Handy–Bessis bounds for the potential x⁴ − 0.5x³ on x > 0

A particle is held in x > 0 by a hard wall, where ψ = 0. It has H = ½p² + V, with V = x⁴ − 0.5x³ and ħ = m = 1. Bound the lowest level, E₀.

Bounds, including derived ones, are rounded outwards (lower ones down, upper ones up). Widths come from the printed numbers.

The lowest state has no node, so μₜ = ∫xᵗψ dx are the moments of a positive measure. For a test function h, (H − E)h = R with
  R = −0.5h″ + (x⁴ − 0.5x³ − E)h.
At E = E₀, ∫Rψ dx = −σh(0), where σ = 0.5|ψ′| at x = 0. Taking h = xᵗ gives
  μₜ₊₄ − 0.5μₜ₊₃ − Eμₜ − 0.5t(t − 1)μₜ₋₂ + σδₜ₀ = 0
With μ₀ = 1, in terms of E, μ₁, μ₂, μ₃ and μ₄,
  σ = E + 0.5μ₃ − μ₄
  μ₅ = Eμ₁ + 0.5μ₄
  μ₆ = 1 + 0.5Eμ₁ + Eμ₂ + 0.25μ₄
  μ₇ = 0.5 + 3μ₁ + 0.25Eμ₁ + 0.5Eμ₂ + Eμ₃ + 0.125μ₄

Their Hankel matrix must be positive, also when weighted by x. For instance,
  μ₃μ₅ − μ₄² = Eμ₁μ₃ + 0.5μ₃μ₄ − μ₄² ≥ 0
  μ₄μ₆ − μ₅² = μ₄ − E²μ₁² − 0.5Eμ₁μ₄ + Eμ₂μ₄ ≥ 0
Where that fails, some h has R > 0 and is not negative at a wall, which the integral above forbids at E₀. At E = 1.5,
  h = x⁴ − x³ − 7x² + 10.7x + 0.06
  h″ = 12x² − 6x − 14
  R = x⁸ − 1.5x⁷ − 6.5x⁶ + 14.2x⁵ − 6.79x⁴ + 1.47x³ + 4.5x² − 13.05x + 6.91
R is positive for x > 0, with minimum 0.062 at x ≈ 0.873. As h > 0 too, the local energy E + R/h exceeds E, and E₀ > 1.5 (Barta).
At E = 2.16,
  h = x⁶ − 2x⁵ − 11x⁴ + 32x³ − 9.6x² − 20.7x + 0.02
  h″ = 30x⁴ − 40x³ − 132x² + 192x − 19.2
  R = x¹⁰ − 2.5x⁹ − 10x⁸ + 37.5x⁷ − 27.76x⁶ − 11.58x⁵ + 19.13x⁴ − 49.13x³ + 86.736x² − 51.288x + 9.5568
R is positive for x > 0, with minimum 0.025 at x ≈ 0.445. Here h(0) = 0.02, and h changes sign at x ≈ 9.66×10⁻⁴ and 1.96. Kept only where h < 0, so that hR < 0, the test function is a trial state of energy below E, so E₀ < 2.16.
The table has the best bounds found as more moments are used, each with an exactly checked h. Diagonalization guides the search for E. The interval's width is relative to the first excitation energy, E₁ − E₀ ≈ 4.43.

moments up to | matrix size | E₀ | width | seconds
x⁴ | 3 | ≥ −0.1 | — | 0.01
x⁶ | 4 | ≥ −0.1 | — | 0.02
x⁸ | 5 | ≥ 1.67 | — | 0.02
x¹⁰ | 6 | [1.71, 2.12] | 0.093 | 0.03
x¹² | 7 | [1.972, 2.08] | 0.024 | 0.04
x¹⁴ | 8 | [1.979, 2.001] | 0.0050 | 0.04
x¹⁶ | 9 | [1.9937, 1.9982] | 0.0010 | 0.05
x²⁰ | 11 | [1.99488, 1.99505] | 3.8×10⁻⁵ | 0.08
x²⁴ | 13 | [1.9949344, 1.9949401] | 1.3×10⁻⁶ | 0.1
x²⁸ | 15 | [1.99493626, 1.99493645] | 4.3×10⁻⁸ | 0.2

With moments up to x¹⁰: without the matrix weighted by x, only E₀ ≥ 0.5 is found. Any positive factor may multiply both the measure and the test function, which changes the recursion. With moments up to x¹⁰, and factors scaled to the diagonalized state's size:

factor | E₀ | width
exp(−0.7x) | [1.80, 2.13] | 0.074
exp(−2x) | [1.91, 2.44] | 0.12
exp(−5x) | [1.76, 2.6] | 0.19
exp(−0.4x²) | [1.94, 2.09] | 0.034
exp(−x²) | [1.951, 2.017] | 0.015
exp(−2x²) | [1.87, 2.27] | 0.090

With the factor exp(−x²),
  R = −0.5h″ + 2xh′ + (x⁴ − 0.5x³ − 2x² + 1 − E)h
  μₜ₊₄ − 0.5μₜ₊₃ − 2μₜ₊₂ + [(2t + 1) − E]μₜ − 0.5t(t − 1)μₜ₋₂ + σδₜ₀ = 0
At E = 1.93,
  h = x⁶ − 5x⁵ + 5x⁴ + 2.5x³ − x² + 12x + 0.02
  h′ = 6x⁵ − 25x⁴ + 20x³ + 7.5x² − 2x + 12
  h″ = 30x⁴ − 100x³ + 60x² + 15x − 2
  R = x¹⁰ − 5.5x⁹ + 5.5x⁸ + 10x⁷ − 1.18x⁶ − 37.85x⁵ + 16.37x⁴ + 38.665x³ − 33.11x² + 5.34x + 0.9814
R is positive for x > 0, with minimum 0.031 at x ≈ 1.16. Also h > 0, so E₀ > 1.93.
At E = 2.03,
  h = x⁶ + 20x⁵ − 20x⁴ − 28x³ − 4x² − 120x + 0.1
  h′ = 6x⁵ + 100x⁴ − 80x³ − 84x² − 8x − 120
  h″ = 30x⁴ + 400x³ − 240x² − 168x − 8
  R = x¹⁰ + 19.5x⁹ − 32x⁸ − 58x⁷ + 60.97x⁶ + 117.4x⁵ − 86.3x⁴ − 99.21x³ + 107.92x² − 32.4x + 3.897
R is positive for x > 0, with minimum 0.42 at x ≈ 0.734. Here h(0) = 0.1, and h changes sign at x ≈ 8.33×10⁻⁴ and 2.12, so E₀ < 2.03.

moments up to | E₀ with this factor | width | seconds
x⁴ | ≥ −0.7 | — | 0.02
x⁶ | ≥ 0.9 | — | 0.09
x⁸ | [1.73, 2.16] | 0.097 | 0.03
x¹⁰ | [1.951, 2.017] | 0.015 | 0.03
x¹² | [1.9928, 2.004] | 0.0025 | 0.03
x¹⁴ | [1.9935, 1.99512] | 3.7×10⁻⁴ | 0.05
x¹⁶ | [1.994892, 1.99512] | 5.1×10⁻⁵ | 0.05
x²⁰ | [1.9949337, 1.9949377] | 9.0×10⁻⁷ | 0.09
x²⁴ | [1.99493626, 1.99493635] | 2.0×10⁻⁸ | 0.1

Let E* be the lowest level for V = x⁴ − 0.25x³. With test functions exp(−x²) h,
  R = −0.5h″ + 2xh′ + (x⁴ − 0.25x³ − 2x² + 1 − E)h
  μₜ₊₄ − 0.25μₜ₊₃ − 2μₜ₊₂ + [(2t + 1) − E]μₜ − 0.5t(t − 1)μₜ₋₂ + σδₜ₀ = 0
  σ = −1 + E + 2μ₂ + 0.25μ₃ − μ₄
  μ₅ = −3μ₁ + Eμ₁ + 2μ₃ + 0.25μ₄
  μ₆ = (16 − 12μ₁ + 4Eμ₁ − 80μ₂ + 16Eμ₂ + 8μ₃ + 33μ₄)/16
At E = 2.16,
  h = x⁶ − 4.4x⁵ + 4x⁴ + x³ − 0.3x² + 9.2x + 0.01
  h′ = 6x⁵ − 22x⁴ + 16x³ + 3x² − 0.6x + 9.2
  h″ = 30x⁴ − 88x³ + 48x² + 6x − 0.6
  R = x¹⁰ − 4.65x⁹ + 3.1x⁸ + 8.8x⁷ + 2.29x⁶ − 31.621x⁵ + 10.67x⁴ + 30.4375x³ − 24.872x² + 4.728x + 0.2884
R is positive for x > 0, with minimum 0.018 at x ≈ 0.540. Also h > 0, so E* > 2.16.
At E = 2.36,
  h = x⁴ − 1.5x³ − 0.2x² − 3x + 0.01
  h′ = 4x³ − 4.5x² − 0.4x − 3
  h″ = 12x² − 9x − 0.4
  R = x⁸ − 1.75x⁷ − 1.825x⁶ + 0.05x⁵ + 7.8x⁴ − 0.9625x³ − 6.548x² + 2.58x + 0.1864
R is positive for x > 0, with minimum 0.033 at x ≈ 0.686. Here h(0) = 0.01, and h changes sign at x ≈ 0.00333 and 2.21, so E* < 2.36.
Moments up to x²⁴ put E* in [2.20409780, 2.20409787], and E* − E₀ in [0.20916145, 0.20916161].